Levels of the one-dimensional well sech⁵(x), from integrals of the potential

On the whole line, H = −d²/dx² − g v(x), with v = sech⁵(x). Write its levels as −κ², with κ₁ > κ₂ > …. Bound κ₁ for g = 0.8, 2.5, 5.9, 10, 20 and 50, using only integrals of v and its derivatives. Relative errors are in brackets.

Bounds are rounded outwards (lower ones down, upper ones up). Percentages come from the printed numbers.

The Faddeev–Zakharov trace identities say that Σκ = I₁ + m₀, Σκ³ = I₃ − 3m₂, Σκ⁵ = I₅ + 5m₄ and Σκ⁷ = I₇ − 7m₆. The I are the Korteweg–de Vries integrals below, and mₙ = −∫₀^∞ kⁿ ln|t(k)| dk/π, where t is the transmission amplitude. Since |t| ≤ 1, the mₙ are moments of a positive measure, and dropping them gives bounds that alternate in direction.

Here v′ = −5 tanh(x) sech⁵(x) and v″ = 5(6 tanh²(x) − 1) sech⁵(x). Over the whole line, and enclosed in interval arithmetic,
∫v = 3π/8 ≈ 1.178097
∫v² = 256/315 ≈ 0.8126984
∫v³ = 429π/2048 ≈ 0.65807776
∫v⁴ = 131072/230945 ≈ 0.5675464
∫v′² = 1280/693 ≈ 1.8470418
∫vv′² = 10725π/32768 ≈ 1.0282465
∫v″² = 121600/9009 ≈ 13.497613

I₁ = (1/4)∫gv ≈ 0.2945243g
I₃ = (3/16)∫g²v² ≈ 0.1523810g²
I₅ = (5/32)∫(g³v³ − g²v′²/2) ≈ 0.1028246g³ − 0.1443001g²
I₇ = (35/256)∫(g⁴v⁴ − 2g³vv′² + g²v″²/5) ≈ 0.07759423g⁴ − 0.2811612g³ + 0.3690754g²

For g ≤ 5.9 there is exactly one level: I₁ > 0 requires one, a wall at x = 0 removes at most one, and a validated node count finds none on either side of it. So κ₁ lies above I₁ and I₅^(1/5) (if I₅ > 0), and below I₃^(1/3) and I₇^(1/7). Cauchy–Schwarz does better: m₂² ≤ m₀m₄ raises the lower bound, and m₄² ≤ m₂m₆ lowers the upper one. Errors are measured from the middle of the node count's interval.
- g = 0.8: the four integrals are about 0.235619, 0.0975238, −0.0397059 and 0.124036. So κ₁ is above 0.235 (39%), and below 0.461 (19%) and 0.743 (92%). Cauchy–Schwarz leaves 0.300 (23%) to 0.427 (10%), and node counting gives 0.3873 < κ₁ < 0.3874.
- g = 2.5: the four integrals are about 0.736311, 0.952381, 0.704759 and 0.944602. So κ₁ is above 0.736 (23%) and 0.932 (2.5%), and below 0.984 (2.9%) and 0.992 (3.7%). Cauchy–Schwarz leaves 0.941 (1.6%) to 0.9617 (0.56%), and node counting gives 0.95633 < κ₁ < 0.95634.
- g = 5.9: the four integrals are about 1.73769, 5.30438, 16.0949 and 49.1266. So κ₁ is above 1.7376 (0.34%) and 1.74316 (0.025%), and below 1.74400 (0.023%) and 1.74429 (0.040%). Cauchy–Schwarz leaves 1.74325 (0.020%) to 1.743640 (0.0025%), and node counting gives 1.743596 < κ₁ < 1.743597.

With any number of levels, κ₁³ ≤ I₃, κ₁⁷ ≤ I₇ and κ₁² ≥ I₅/I₃. If κ₁³ has to exceed I₃/2, then κ₁⁵ + (I₃ − κ₁³)^(5/3) ≥ I₅ is stronger.
- g = 10: the four integrals are about 2.94524, 15.2381, 88.3946 and 531.689. So κ₁ is below 2.480 (1.2%) and 2.45121 (0.023%), and above 2.408 (1.7%) and 2.4485 (0.088%). As I₁ exceeds the best upper bound, there are at least two levels. Node counting gives 2.450650 < κ₁ < 2.450651, and numerically κ ≈ 2.451 and 0.7378, whose cubes make up 99% of I₃.
- g = 20: the four integrals are about 5.89049, 60.9524, 764.877 and 10313.4. So κ₁ is below 3.94 (5.5%) and 3.7441 (0.22%), and above 3.54 (5.2%) and 3.73523 (0.013%). As I₁ exceeds the best upper bound, there are at least two levels. Node counting gives 3.735725 < κ₁ < 3.735726, and numerically κ ≈ 3.7357, 2.0633 and 0.17861, whose cubes make up 99.95% of I₃.
- g = 50: the four integrals are about 14.7262, 380.953, 12492.3 and 450741. So κ₁ is below 7.25 (15%) and 6.43 (1.8%), and above 5.72 (9.4%). As I₁ exceeds twice the best upper bound, there are at least three levels. Node counting gives 6.313 < κ₁ < 6.314, and numerically κ ≈ 6.314, 4.676, 2.949 and 1.066, whose cubes make up 99.96% of I₃.